Testing a trial state with one node for a well between two plateaus

(a) A particle on the line has H = −d²/dx² + V with V = −2 tanh⁴x − (1/2) tanh³x + 36 tanh²x (ħ²/2m = 1). E₀ < E₁ < … are its levels. Put t = tanh x ∈ (−1, 1), so that t′ = 1 − t² and V = −2t⁴ − t³/2 + 36t², which tends to 69/2 on the left and 67/2 on the right. The state ψ = (t − 1/10)φ with φ = sech⁵x has as many nodes as the eigenfunction of E₁, and mean energy C. Prove or refute the claim E₁ ≤ C.
(b) A particle on the line has H = −d²/dx² + V with V = −2 tanh⁴x − 2 tanh³x + 36 tanh²x (ħ²/2m = 1). Put t = tanh x ∈ (−1, 1), so that t′ = 1 − t² and V = −2t⁴ − 2t³ + 36t², which tends to 36 on the left and 32 on the right. The state ψ = (t − 1/8)φ with φ = sech⁵x has as many nodes as the eigenfunction of E₁, and mean energy C. The rest is as in (a).

Bounds are rounded outwards (lower ones down, upper ones up), and C is rounded towards E₁. Gaps and percentages come from the rounded numbers as printed.

(a) The variational principle covers the trial state only if it is orthogonal to the exact lowest state. Here ψ′/φ = −6t² + t/2 + 1. Averaging over the normalized φ², (n + 10)⟨tⁿ⁺¹⟩ = n⟨tⁿ⁻¹⟩, so ⟨t⟩ = 0, ⟨t²⟩ = 1/11, ⟨t³⟩ = 0, ⟨t⁴⟩ = 3/143, ⟨t⁵⟩ = 0 and ⟨t⁶⟩ = 1/143. Then
  norm = ⟨t² − t/5 + 1/100⟩ = 1/11 + 1/100 = 111/1100
  kinetic = ⟨36t⁴ − 6t³ − 47t²/4 + t + 1⟩ = 108/143 − 47/44 + 1 = 393/572
  potential = ⟨−2t⁶ − t⁵/10 + 902t⁴/25 − 1441t³/200 + 9t²/25⟩ = −2/143 + 246/325 + 9/275 = 2773/3575
so C = (393/572 + 2773/3575)/(111/1100) = 1609/111 < 14.4955.

Let ξ = P exp(−∫W dx) have one node. States that vanish at ξ's node form a subspace of codimension one, on which Barta's argument works on each side, so E₁ ≥ inf U with U = Hξ/ξ = V + W′ − W² + (2WP′ − P″)/P. W is chosen to cancel the pole, and primes mean d/dx. Take P = t − 1/120 and W = 13t/3 − 2/45. Then
  2WP′ − P″ = −32t³/3 + 4t²/45 + 32t/3 − 4/45 = (32/3 − 32t²/3)(t − 1/120)
  V + W′ − W² = −2t⁴ − t³/2 + 116t²/9 + 52t/135 + 8771/2025
  U = −2t⁴ − t³/2 + 20t²/9 + 52t/135 + 30371/2025
  U − 749/50 = −2t⁴ − t³/2 + 20t²/9 + 52t/135 + 73/4050 = (t + 1/12)²[(1 − t)(2t + 13/6) + 47/576] + (1/64)(t + 67/180)² + 1/4050 ≥ 0
so E₁ ≥ 749/50 = 14.98. That exceeds C, so the claim is false.

A second Ritz value is always an upper bound. Take φ = (sech x)^(9/2) and the orthogonal χ = tφ. Matrix elements are taken as (g, Hh) = ∫(g′h′ + Vgh). Averaging over the normalized φ², (n + 9)⟨tⁿ⁺¹⟩ = n⟨tⁿ⁻¹⟩, so ⟨t⟩ = 0, ⟨t²⟩ = 1/10, ⟨t³⟩ = 0, ⟨t⁴⟩ = 1/40, ⟨t⁵⟩ = 0 and ⟨t⁶⟩ = 1/112. Then
  (φ, Hφ) = ⟨−2t⁴ − t³/2 + 225t²/4⟩ = −1/20 + 45/8 = 223/40
  (φ, Hχ) = ⟨−2t⁵ − t⁴/2 + 243t³/4 − 9t/2⟩ = −1/80
  (χ, Hχ) = ⟨−2t⁶ − t⁵/2 + 265t⁴/4 − 11t² + 1⟩ = −1/56 + 53/32 − 11/10 + 1 = 1723/1120
  ‖χ‖² = ⟨t²⟩ = 1/10
The Ritz values solve (E − 223/40)(E − 1723/112) = 1/640, so E₀ ≤ 11737/1120 − √((5493/1120)² + 1/640) < 5.5749 and E₁ ≤ 11737/1120 + √((5493/1120)² + 1/640) < 15.3841.

So 14.9800 ≤ E₁ ≤ 15.3841, a gap of 4.1% of the spacing E₁ − E₀ (9.90). Numerically (uncertified) E₁ ≈ 15.38069. On the same scale the lower bound misses it by 4.0%, and the upper by 0.034%.

(b) Here ψ′/φ = −6t² + 5t/8 + 1. Averaging over the normalized φ², (n + 10)⟨tⁿ⁺¹⟩ = n⟨tⁿ⁻¹⟩, so ⟨t⟩ = 0, ⟨t²⟩ = 1/11, ⟨t³⟩ = 0, ⟨t⁴⟩ = 3/143, ⟨t⁵⟩ = 0 and ⟨t⁶⟩ = 1/143. Then
  norm = ⟨t² − t/4 + 1/64⟩ = 1/11 + 1/64 = 75/704
  kinetic = ⟨36t⁴ − 15t³/2 − 743t²/64 + 5t/4 + 1⟩ = 108/143 − 743/704 + 1 = 6405/9152
  potential = ⟨−2t⁶ − 3t⁵/2 + 1167t⁴/32 − 289t³/32 + 9t²/16⟩ = −2/143 + 3501/4576 + 9/176 = 3671/4576
so C = (6405/9152 + 3671/4576)/(75/704) = 13747/975 < 14.100.

The Rosen–Morse potential V₀ = 304t²/9 − 16t/9 has levels eₙ = 304/9 − (16/3 − n)² − (64/81)/(16/3 − n)² while 16/3 − n > 2√2/3, and a continuum from 32. Since
  V − V₀ + 25/81 = −2t⁴ − 2t³ + 20t²/9 + 16t/9 + 25/81 = (t + 1/3)²[(1 − t)(2t + 8/3) + 1/9] + t²/9 ≥ 0
min–max gives E₁ ≥ 22751/1521 − 25/81 = 200534/13689. That exceeds C, so the claim is false.

Take φ = (sech x)^(9/2) and the orthogonal χ = tφ. Averaging over the normalized φ², (n + 9)⟨tⁿ⁺¹⟩ = n⟨tⁿ⁻¹⟩, so ⟨t⟩ = 0, ⟨t²⟩ = 1/10, ⟨t³⟩ = 0, ⟨t⁴⟩ = 1/40, ⟨t⁵⟩ = 0 and ⟨t⁶⟩ = 1/112. Then
  (φ, Hφ) = ⟨−2t⁴ − 2t³ + 225t²/4⟩ = −1/20 + 45/8 = 223/40
  (φ, Hχ) = ⟨−2t⁵ − 2t⁴ + 243t³/4 − 9t/2⟩ = −1/20
  (χ, Hχ) = ⟨−2t⁶ − 2t⁵ + 265t⁴/4 − 11t² + 1⟩ = −1/56 + 53/32 − 11/10 + 1 = 1723/1120
  ‖χ‖² = ⟨t²⟩ = 1/10
The Ritz values solve (E − 223/40)(E − 1723/112) = 1/40, so E₀ ≤ 11737/1120 − √((5493/1120)² + 1/40) < 5.573 and E₁ ≤ 11737/1120 + √((5493/1120)² + 1/40) < 15.387.

So 14.649 ≤ E₁ ≤ 15.387, a gap of 7.5% of the spacing E₁ − E₀ (9.88). Numerically (uncertified) E₁ ≈ 15.3655. On the same scale the lower bound misses it by 7.3%, and the upper by 0.22%.